Casimir bounds for a Heisenberg magnet on the complete bipartite graph of 3 + 3 sites

Site i has spin sᵢ and spin vector Sᵢ (ħ = 1). Enclose the lowest eigenvalue E₀ of
  (a) H = 2S₁·S₄ + 2S₁·S₅ + 2S₁·S₆ + S₂·S₄ + 2S₂·S₅ + 2S₂·S₆ + 2S₃·S₄ + 2S₃·S₅ + 2S₃·S₆, with all spins 1/2
  (b) H = S₁·S₄ + 2S₁·S₅ + 4S₁·S₆ + S₂·S₄ + 4S₂·S₅ + 2S₂·S₆ + 2S₃·S₄ + S₃·S₅ + S₃·S₆, with all spins 1/2

Bounds are rounded outwards (lower ones down, upper ones up). Percentages come from the rounded numbers as printed.

(a) Giving each term its own lowest eigenvalue, E₀ ≥ −51/4. Larger blocks can do better, and the addition of angular momenta solves some of them.

If the spins of two groups of sites add up to p ≥ q, the scalar product of their spin vectors is at least −q(p + 1). Allowing stars (a site with some of its neighbours), write H as the sum of the left sides in
  2S₁·(S₄ + S₅ + S₆) ≥ −2·(1/2)·(5/2) = −5/2
  S₂·(S₅ + S₆) ≥ −(1/2)·2 = −1
  S₂·(S₄ + S₅ + S₆) ≥ −(1/2)·(5/2) = −5/4
  2S₃·(S₄ + S₅ + S₆) ≥ −5/2
The shared terms add up: 1 + 1 = 2 for S₂·S₅, S₂·S₆. So E₀ ≥ −29/4 = −7.25. Allowing bipartite blocks (two groups with every bond between them) gains nothing.

For an upper bound, take 5a + 5b + 4c, where a = (1,4)(2,5)(3,6), b = (1,5)(2,6)(3,4), c = (1,6)(2,4)(3,5) are products of singlets (↑↓ − ↓↑)/√2. Between two of them, Sᵢ·Sⱼ is −3/4 or 3/4 times the overlap if their bonds link i to j in an odd or even number of steps, and otherwise 0. So
  ⟨a|H|a⟩ = (3/4)(−2 − 2 − 2) = −9/2
  ⟨a|b⟩ = 1/4, ⟨a|H|b⟩ = (3/16)(−2 − 2 − 2 − 1 − 2 − 2 − 2 − 2 − 2) = −51/16
  ⟨a|c⟩ = 1/4, ⟨a|H|c⟩ = (3/16)(−2 − 2 − 2 − 1 − 2 − 2 − 2 − 2 − 2) = −51/16
  ⟨b|H|b⟩ = (3/4)(−2 − 2 − 2) = −9/2
  ⟨b|c⟩ = 1/4, ⟨b|H|c⟩ = (3/16)(−2 − 2 − 2 − 1 − 2 − 2 − 2 − 2 − 2) = −51/16
  ⟨c|H|c⟩ = (3/4)(−2 − 1 − 2) = −15/4
and ⟨H⟩ = [25·(−9/2) + 50·(−51/16) + 40·(−51/16) + 25·(−9/2) + 40·(−51/16) + 16·(−15/4)]/[25 + 50·(1/4) + 40·(1/4) + 25 + 40·(1/4) + 16] = −5595/788 ≤ −7.1002.

Hence −7.25 ≤ E₀ ≤ −7.1002, a gap of 2.1% of the trial energy's depth below the spectrum's mean (at 0). Numerically (uncertified) E₀ ≈ −7.1223, so the lower bound has 85% of the slack.

(b) Term by term, E₀ ≥ −27/2.

Allowing stars, write H as the sum of the left sides in
  2S₁·S₆ ≥ −2·(1/2)·(3/2) = −3/2
  2S₂·S₅ ≥ −3/2
  2S₃·S₄ ≥ −3/2
  S₁·(S₄ + S₅ + S₆) ≥ −5/4
  S₂·(S₄ + S₅ + S₆) ≥ −5/4
  S₅·(S₁ + S₂ + S₃) ≥ −5/4
  S₆·(S₁ + S₂ + S₃) ≥ −5/4
Here 2 + 1 + 1 = 4 for S₁·S₆, S₂·S₅; 1 + 1 = 2 for S₁·S₅, S₂·S₆. So E₀ ≥ −19/2 = −9.5. Allowing bipartite blocks gains nothing.

For an upper bound, take 2a + 5b + 3c + 2d, where a = (1,4)(2,5)(3,6), b = (1,6)(2,5)(3,4), c = (1,5)(2,6)(3,4), d = (1,6)(2,4)(3,5). So
  ⟨a|H|a⟩ = (3/4)(−1 − 4 − 1) = −9/2
  ⟨a|b⟩ = 1/2, ⟨a|H|b⟩ = (3/8)(−1 − 4 − 4 − 2 − 1) = −9/2
  ⟨a|c⟩ = 1/4, ⟨a|H|c⟩ = (3/16)(−1 − 2 − 4 − 1 − 4 − 2 − 2 − 1 − 1) = −27/8
  ⟨a|d⟩ = 1/4, ⟨a|H|d⟩ = (3/16)(−1 − 2 − 4 − 1 − 4 − 2 − 2 − 1 − 1) = −27/8
  ⟨b|H|b⟩ = (3/4)(−4 − 4 − 2) = −15/2
  ⟨b|c⟩ = 1/2, ⟨b|H|c⟩ = (3/8)(−2 − 4 − 4 − 2 − 2) = −21/4
  ⟨b|d⟩ = 1/2, ⟨b|H|d⟩ = (3/8)(−4 − 1 − 4 − 2 − 1) = −9/2
  ⟨c|H|c⟩ = (3/4)(−2 − 2 − 2) = −9/2
  ⟨c|d⟩ = 1/4, ⟨c|H|d⟩ = (3/16)(−1 − 2 − 4 − 1 − 4 − 2 − 2 − 1 − 1) = −27/8
  ⟨d|H|d⟩ = (3/4)(−4 − 1 − 1) = −9/2
and ⟨H⟩ = [4·(−9/2) + 20·(−9/2) + 12·(−27/8) + 8·(−27/8) + 25·(−15/2) + 30·(−21/4) + 20·(−9/2) + 9·(−9/2) + 12·(−27/8) + 4·(−9/2)]/[4 + 20·(1/2) + 12·(1/4) + 8·(1/4) + 25 + 30·(1/2) + 20·(1/2) + 9 + 12·(1/4) + 4] = −1419/170 ≤ −8.3470.

Hence −9.5 ≤ E₀ ≤ −8.3470, a gap of 14% of the trial energy's depth below the spectrum's mean (at 0). Numerically E₀ ≈ −8.3503, so the lower bound has over 99% of the slack.